Quenched free energy of a disordered three-state Potts chain in fields

Each site of an infinite chain has one of three colours. A step adds a site, with weight u, v or w for its colour, times x if it repeats the last one. Steps are independently of type A with u = 1 or B with u = 3, with probabilities 3/4 and 1/4, and x = 2, v = 1 and w = 1 throughout. Bound γ = lim ⟨ln Z⟩/N = −βf per step.

Bounds are rounded outwards (lower ones down, upper ones up), and the gaps between them come from the printed numbers.

The state is the last colour. From the old state (row) to the new (column), the transfer matrices are A = [2 1 1; 1 2 1; 1 1 2] and B = [6 1 1; 3 2 1; 3 1 2].

By Jensen, averaging Z itself bounds γ from above: (3/4)A + (1/4)B = [6 2 2; 3 4 2; 3 2 4]/2 has the characteristic polynomial λ³ − 7λ² + 12λ − 6 and top eigenvalue 3 + √3 ≈ 4.7321, so γ ≤ 1.5544. Multiplying each type's matrix by some c > 0 only adds ⟨ln c⟩ to γ, but can improve this annealed bound (Morita). Annealing shifts the types' frequencies to 0.625 and 0.375, and c = (5, 3) counters that. It gives [24 9 9; 12 18 9; 12 9 18]/2, with eigenvalue (51 + 3√97)/4 ≈ 20.1366, and subtracting (3/4) ln 5 + (1/4) ln 3 leaves γ ≤ 1.5209. Such weights on runs of 2, 3 and 4 steps give 1.5204419, 1.5204353 and 1.5204349. From below, ln Z is convex in the entries' logarithms, so each entry may be replaced by its geometric mean: [2.6321 1 1; 1.3161 2 1; 1.3161 1 2] has eigenvalue 4.4489, and γ ≥ 1.4926.

End the product of matrices with the column e = (1, 1, 1), which doesn't change γ. A step M after the k steps W multiplies Z by a weighted mean of the ratios of WMe's components to We's, whatever came earlier. So the mean logarithms of the least and greatest ratio bound γ.
k = 0: Ae = (4, 4, 4): 4; Be = (8, 6, 6): 6 to 8. So (3/4) ln 4 + (1/4) ln 6 ≤ γ ≤ (3/4) ln 4 + (1/4) ln 8, or 1.487 ≤ γ ≤ 1.560.
k = 1: AAe = (16, 16, 16): 4; ABe = (28, 26, 26): 13/2 to 7; BAe = (32, 24, 24): 4; BBe = (60, 42, 42): 7 to 15/2. So (3/4) ln 4 + (3/16) ln(13/2) + (1/16) ln 7 ≤ γ ≤ (3/4) ln 4 + (3/16) ln 7 + (1/16) ln(15/2), or 1.512 ≤ γ ≤ 1.531.
k = 2: AAAe = (64, 64, 64): 4; AABe = (108, 106, 106): 53/8 to 27/4; ABAe = (112, 104, 104): 4; ABBe = (204, 186, 186): 93/13 to 51/7; BAAe = (128, 96, 96): 4; BABe = (220, 162, 162): 27/4 to 55/8; BBAe = (240, 168, 168): 4; BBBe = (444, 306, 306): 51/7 to 37/5. So 1.5183 ≤ γ ≤ 1.5230.
k = 3: AAAAe = (256, 256, 256): 4; AAABe = (428, 426, 426): 213/32 to 107/16; AABAe = (432, 424, 424): 4; AABBe = (780, 762, 762): 381/53 to 65/9; ABAAe = (448, 416, 416): 4; ABABe = (764, 706, 706): 353/52 to 191/28; ABBAe = (816, 744, 744): 4; ABBBe = (1500, 1362, 1362): 227/31 to 125/17; BAAAe = (512, 384, 384): 4; BAABe = (860, 642, 642): 107/16 to 215/32; BABAe = (880, 648, 648): 4; BABBe = (1596, 1170, 1170): 65/9 to 399/55; BBAAe = (960, 672, 672): 4; BBABe = (1644, 1146, 1146): 191/28 to 137/20; BBBAe = (1776, 1224, 1224): 4; BBBBe = (3276, 2250, 2250): 125/17 to 273/37. So 1.5199 ≤ γ ≤ 1.5211.

Gaps are relative to the plain annealed bound's excess over the last row's midpoint, 0.0340.
k | sequences | γ ≥ | γ ≤ | gap | time
3 | 16 | 1.5199 | 1.5211 | 3.5% | <0.01 s
4 | 32 | 1.52030 | 1.52060 | 0.88% | <0.01 s
5 | 64 | 1.520402 | 1.520476 | 0.22% | <0.01 s
6 | 128 | 1.520426 | 1.520446 | 0.059% | <0.01 s
7 | 256 | 1.5204327 | 1.5204374 | 0.014% | <0.01 s
8 | 512 | 1.5204343 | 1.5204355 | 0.0035% | <0.01 s
10 | 2,048 | 1.520434788 | 1.520434863 | 0.00022% | 0.01 s

The periodic chain AABA = [174 129 129; 169 128 127; 169 127 128] grows at 1.5143 per step, below γ. Long pure stretches, with eigenvalues 4 and (9 + √33)/2, give 1.5392, above γ.